4 to 59 fermions held together by springs and a Gaussian core

N identical fermions move in the three-dimensional continuum at zero total momentum, with H = Σpᵢ²/2m + Σv(rᵢⱼ) over all pairs and v(r) = r² + 8 exp(−(r/0.5)²). Units are ħ = m = 1. They have three spin states. Bound the bottom E of the spectrum when these hold 2 + 1 + 1, 4 + 4 + 3, 6 + 6 + 5 or 20 + 20 + 19 particles.

Bounds are rounded outwards (lower ones down, upper ones up), with each boson energy in the summary rounded up. Gaps come from the printed numbers.

Pairs. At zero total momentum H is the sum over pairs of ap² + v with a = 2/N (Hall–Post), so an even pair is above that operator's lowest even level, and an odd pair above its lowest odd one. Even pairs outnumber odd ones by at most Σ(column − row) over the Young diagram whose columns are the spin populations.
Stars. H is also half the sum, over each choice of a central particle, of the others moving independently around it in ap² + v with a = 1/(N − 1) (Lévy-Leblond). They must fill its levels by Pauli's rule. Let Fₙ be the sum of the lowest n states; labels such as 1p count the levels within a partial wave. A spin state with n particles then contributes [(N − n)Fₙ + nFₙ₋₁]/2.
Upper bounds come from determinants of oscillator orbitals, the lowest being exp(−r²/2s), filled in the order x, y, z, xx, xy, xz, yy, …. With Q quanta, their internal kinetic energy is (Q + (3/2)(N − 1))/2s, and their potential energy is a sum of Talmi integrals Iₖ, the means of v in the densities r²ᵏ exp(−r²/2s). As v is convex in r², any tangent α + λr² lies below it, and that solvable problem bounds E from the same side (envelope theory).

N = 2 + 1 + 1. At a = 1/2 the even and odd levels are at least 2.811 and 3.754. The diagram gives 2, so at least 2 of the 6 pairs are odd, and E ≥ 4 × 2.811 + 2 × 3.754 ≥ 18.75. At a = 1/3 the lowest states are at or above 2.504 (1s) and 3.176 (1p ×3), so E ≥ F₂ + 4 F₁ = 1 × 5.680 + 4 × 2.504 ≥ 15.69. The determinant has Q = 1 and ⟨H⟩ = 2.75/s + 4I₀ + 2I₁. At s = 0.466, I₀, I₁, … ≈ 2.176, 2.495, so ⟨H⟩ ≈ 5.901 + 13.694 and E ≤ 19.60. The tangent at r = 1.18 has α ≈ 0.2003 and λ ≈ 0.8780, so E ≥ 6α + 5.5√(8λ) ≥ 15.77.

N = 4 + 4 + 3. At a = 2/11 the even and odd levels are at least 2.154 and 2.542. The diagram gives −5, so at least 30 of the 55 pairs are odd, and E ≥ 25 × 2.154 + 30 × 2.542 ≥ 130.1. At a = 1/10 the lowest states are at or above 1.897 (1s) and 2.117 (1p ×3), so E ≥ 7 F₄ + 8 F₃ + 1.5 F₂ = 7 × 8.248 + 8 × 6.131 + 1.5 × 4.014 ≥ 112.8. The determinant has Q = 8 and ⟨H⟩ = 11.5/s + (79/4)I₀ + (53/2)I₁ + (35/4)I₂. At s = 0.317, I₀, I₁, … ≈ 2.154, 1.925, 2.315, so ⟨H⟩ ≈ 36.3 + 113.8 and E ≤ 150.1. The tangent at r = 1.08 has α ≈ 0.4267 and λ ≈ 0.6988, so E ≥ 55α + 23√(22λ) ≥ 113.6.

N = 6 + 6 + 5. At a = 2/17 the even and odd levels are at least 1.960 and 2.217. The diagram gives −24, so at least 80 of the 136 pairs are odd, and E ≥ 56 × 1.960 + 80 × 2.217 ≥ 287.1. At a = 1/16 the lowest states are at or above 1.741 (1s), 1.879 (1p ×3) and 2.134 (1d ×5), so E ≥ 11 F₆ + 12 F₅ + 2.5 F₄ = 11 × 11.646 + 12 × 9.512 + 2.5 × 7.378 ≥ 260.6. The determinant has Q = 19 and ⟨H⟩ = 21.5/s + (2447/64)I₀ + (1033/16)I₁ + (321/32)I₂ + (253/16)I₃ + (471/64)I₄. At s = 0.266, I₀, I₁, … ≈ 2.2441, 1.7923, 2.0098, 2.4412, 2.9411, so ⟨H⟩ ≈ 80.83 + 281.92 and E ≤ 362.8. The tangent at r = 1.06 has α ≈ 0.4910 and λ ≈ 0.6425, so E ≥ 136α + 43√(34λ) ≥ 267.7.

N = 20 + 20 + 19. At a = 2/59 the even and odd levels are at least 1.582 and 1.657. The diagram gives −493, so at least 1102 of the 1711 pairs are odd, and E ≥ 609 × 1.582 + 1102 × 1.657 ≥ 2789. At a = 1/58 the lowest states are at or above 1.451 (1s), 1.490 (1p ×3), 1.566 (1d ×5), 1.677 (1f ×7) and 1.817 (1g ×9), so E ≥ 39 F₂₀ + 40 F₁₉ + 9.5 F₁₈ = 39 × 32.758 + 40 × 30.941 + 9.5 × 29.124 ≥ 2791. The determinant has Q = 132 and ⟨H⟩ = 109.5/s + ⟨V⟩. At s = 0.171, ⟨H⟩ ≈ 640.4 + 3447.7 and E ≤ 4089. The tangent at r = 1.01 has α ≈ 0.6869 and λ ≈ 0.4592, so E ≥ 1711α + 219√(118λ) ≥ 2787.

Summary. The first bound puts every pair in the even level. The gap is between the best lower bound and the upper one, relative to the trial state's kinetic energy.
N | no Pauli rule | parity | stars | envelope | upper bound | gap
2 + 1 + 1 | 16.86 | 18.75 | 15.69 | 15.77 | 19.60 | 14% (parity)
4 + 4 + 3 | 118.4 | 130.1 | 112.8 | 113.6 | 150.1 | 55% (parity)
6 + 6 + 5 | 266.5 | 287.1 | 260.6 | 267.7 | 362.8 | 94% (parity)
20 + 20 + 19 | 2706 | 2789 | 2791 | 2787 | 4089 | 203% (stars)
Subtracting the energy of a Gaussian state of as many bosons proves that antisymmetry costs at least 18.75 − 17.79 = 0.96 for N = 4; for the rest it proves nothing.